Testing second-order perturbation theory for a particle on the 3-sphere

(a) A particle on the unit 3-sphere has H = −∇² + V with V = 3 cos θ + 2 cos²θ (ħ²/2m = 1), where θ is the angle from a pole. E₀ is its lowest energy. Let C be the energy through second order in P = V. First order is too high and the second-order term is negative, which suggests E₀ ≥ C. Prove or refute this.
(b) As in (a), with V = 4 cos θ + 2 cos²θ.

Bounds are rounded outwards (lower ones down, upper ones up), and in the proof C is rounded towards E₀. Gaps and percentages come from the rounded numbers as printed.

(a) The ground state has no node, so work among functions of θ alone. Here ∇²ψ = ψ″ + 2ψ′ cot θ, with weight sin²θ. With c = cos θ ∈ [−1, 1], V = 2c² + 3c.

Without P = 2c² + 3c the state is φ = 1, at energy 0. Averaging over the normalized measure, ⟨cⁿ⁺²⟩/⟨cⁿ⟩ = (n + 1)/(n + 4) and odd moments vanish, so ⟨c²⟩ = 1/4 and ⟨c⁴⟩ = 1/8. Then the first order is ⟨2c² + 3c⟩ = 1/2. The correction gφ solves −∇²g = −2c² − 3c + 1/2, and matching powers gives g = −c²/4 − c. The second order is
  ⟨g(P − 1/2)⟩ = ⟨−c⁴/2 − 11c³/4 − 23c²/8 + c/2⟩ = −1/16 − 23/32 = −25/32
so C = 1/2 − 25/32 = −9/32 < −0.2812.

For real W(θ), integrating ‖ψ′ + Wψ‖² by parts gives H = A†A + U, with A = d/dθ + W and U = V + div W − W², where div W = W′ + 2W cot θ. As A†A ≥ 0, E₀ ≥ inf U, and a number lies under U if the difference can be written with no negative term. With W = (bc + a) sin θ, U = b²c⁴ + 2abc³ + (a² − b² + 4b + 2)c² + (−2ab + 3a + 3)c − a² − b, and inf U is largest near a = −0.746 and b = −0.450. For W = (−7c/16 − 3/4) sin θ,
  div W = −7c²/4 − 9c/4 + 7/16 and W² = −49c⁴/256 − 21c³/32 − 95c²/256 + 21c/32 + 9/16
  U = 49c⁴/256 + 21c³/32 + 159c²/256 + 3c/32 − 1/8
  U + 3/20 = (45/512)(c + 8/15)² + c²(c + 1)(49c/256 + 119/256) + 35c²/512 ≥ 0
so E₀ ≥ −3/20 = −0.15. That exceeds C, so the claim is true here.

Upper bound. The mean energy of any trial state is at least E₀. Take ψ = 1 − 3c/4, so that ψ′ = (3/4) sin θ. Averaging over the normalized measure, ⟨cⁿ⁺²⟩/⟨cⁿ⟩ = (n + 1)/(n + 4) and odd moments vanish, so ⟨c²⟩ = 1/4 and ⟨c⁴⟩ = 1/8. Then
  norm = ⟨9c²/16 − 3c/2 + 1⟩ = 9/64 + 1 = 73/64
  kinetic = ⟨−9c²/16 + 9/16⟩ = −9/64 + 9/16 = 27/64
  potential = ⟨9c⁴/8 − 21c³/16 − 5c²/2 + 3c⟩ = 9/64 − 5/8 = −31/64
and E₀ ≤ (27/64 − 31/64)/(73/64) = −4/73 < −0.0547.

So −0.1500 ≤ E₀ ≤ −0.0547, a gap of 8.9% of the zero-point energy (1.07). Numerically (uncertified) E₀ ≈ −0.05694. On the same scale the lower bound misses it by 8.7%, and the upper by 0.21%. C = −0.28125 lies below the numerical E₀ by 21% of that scale.

(b) With c = cos θ ∈ [−1, 1], V = 2c² + 4c.

Without P = 2c² + 4c the state is φ = 1, at energy 0. Averaging over the normalized measure, ⟨cⁿ⁺²⟩/⟨cⁿ⟩ = (n + 1)/(n + 4) and odd moments vanish, so ⟨c²⟩ = 1/4 and ⟨c⁴⟩ = 1/8. Then the first order is ⟨2c² + 4c⟩ = 1/2. The correction gφ solves −∇²g = −2c² − 4c + 1/2, and matching powers gives g = −c²/4 − 4c/3. The second order is
  ⟨g(P − 1/2)⟩ = ⟨−c⁴/2 − 11c³/3 − 125c²/24 + 2c/3⟩ = −1/16 − 125/96 = −131/96
so C = 1/2 − 131/96 = −83/96 < −0.8645.

With W = a sin θ, U = (a² + 2)c² + (3a + 4)c − a², and inf U is largest near a = −0.690. For W = −(2/3) sin θ,
  div W = −2c and W² = 4/9 − 4c²/9
  U = 22c²/9 + 2c − 4/9
  U + 169/198 = 22c²/9 + 2c + 9/22 = (22/9)(c + 9/22)² ≥ 0
so E₀ ≥ −169/198 > −0.8536. That exceeds C, so the claim is true here.

Upper bound. Take ψ = 1 − c, so that ψ′ = sin θ. Averaging over the normalized measure, ⟨cⁿ⁺²⟩/⟨cⁿ⟩ = (n + 1)/(n + 4) and odd moments vanish, so ⟨c²⟩ = 1/4 and ⟨c⁴⟩ = 1/8. Then
  norm = ⟨c² − 2c + 1⟩ = 1/4 + 1 = 5/4
  kinetic = ⟨−c² + 1⟩ = −1/4 + 1 = 3/4
  potential = ⟨2c⁴ − 6c² + 4c⟩ = 1/4 − 3/2 = −5/4
and E₀ ≤ (3/4 − 5/4)/(5/4) = −2/5 = −0.4.

A more flexible state does better. Take ψ = 1 − c + c²/4, so that ψ′ = (1 − c/2) sin θ. With ⟨c⁶⟩ = 5/64 as well,
  norm = ⟨c⁴/16 − c³/2 + 3c²/2 − 2c + 1⟩ = 1/128 + 3/8 + 1 = 177/128
  kinetic = ⟨−c⁴/4 + c³ − 3c²/4 − c + 1⟩ = −1/32 − 3/16 + 1 = 25/32
  potential = ⟨c⁶/8 − 3c⁵/4 + c⁴ + 2c³ − 6c² + 4c⟩ = 5/512 + 1/8 − 3/2 = −699/512
and E₀ ≤ (25/32 − 699/512)/(177/128) = −299/708 < −0.4223.

So −0.8536 ≤ E₀ ≤ −0.4223, a gap of 27% of the zero-point energy (1.58). Numerically (uncertified) E₀ ≈ −0.42453. On the same scale the lower bound misses it by 27%, and the upper bounds −0.4000 and −0.4223 by 1.6% and 0.14%. C ≈ −0.86458 lies below the numerical E₀ by 28% of that scale.